The spin of three strongly repelling electrons on a square

The four sites have one orbital each, and the four bonds are 1–2–3–4 and 1–4. The Hamiltonian is H = −t Σ hᵢⱼ + U Σ nᵢ↑nᵢ↓, where hᵢⱼ = Σσ (c†ᵢσ cⱼσ + h.c.) hops along a bond. Here t = 1, so energies are in units of t.

This finite Hubbard model holds three electrons, and E(S) is its lowest energy with total spin S. Which spin does the ground state have at large U, and from which U on can that be proved?

Each U that suffices for the proof is rounded up, and any U up to which a trial state wins is rounded down. Ratios come from the printed numbers.

The one-electron levels are ±2 and 0 (twice). The fully polarized state fills the lowest three, for an energy of −2.0000 at any U. There is one hole, and the product of the matrix elements −t is positive around every loop, so Nagaoka's theorem puts that state among the lowest at U = ∞. Let T be the hopping, P project on states with no doubly occupied site, and Q = 1 − P. At U = ∞ only PTP is left.

S | multiplets in P | in Q | lowest of T | lowest of PTP
1/2 | 8 | 12 | −4.0000 | −1.7321
3/2 | 4 | 0 | −2.0000 | −2.0000

The quartet wins at U = ∞, and since that state feels no repulsion, its energy E* ≈ −2.0000 is an upper bound at every U. For another spin, let γ be the height of PTP above E*, and κ the depth of T below E*, so that Q(H − E*)Q ≥ U − κ. With B = QTP, the Schur complement shows that this spin lies above E* once U > κ + ‖B(PTP − E*)⁻¹B†‖, and more crudely once U > κ + ‖B‖²/γ. For S = 1/2 the crude value is about 2.0000 + 9.00/0.2679. Keeping all of QHQ gives the exact U at which the spin passes E*. Each value is rounded up and verified (0.01 s in all), and covers every larger U.

S | κ | γ | ‖B‖² | U that suffices: crude | with the resolvent | with all of QHQ
1/2 | 2.0000 | 0.2679 | 9.00 | 35.6 | 21.6 | 18.6

So the ground state is a quartet for every U ≥ 18.6. The crude test asks for 1.91 times that, and the resolvent for 1.16 times. A trial state with S = 1/2 beats E* at U = 18.5 and below. Uncertified values of E(S) − E*, for the spins that depend on U, are:

U | S = 1/2
0.5 | −1.764
1 | −1.554
2 | −1.209
5 | −0.603
10 | −0.217
20 | 0.019
50 | 0.168

Other electron numbers N < 4 go the same way. Each other spin listed has no states in Q, and so stays above E* at every U.

N | E* | other S | κ | γ
2 | −2.8284 (S = 0) | 1 | −0.8284 | 0.8284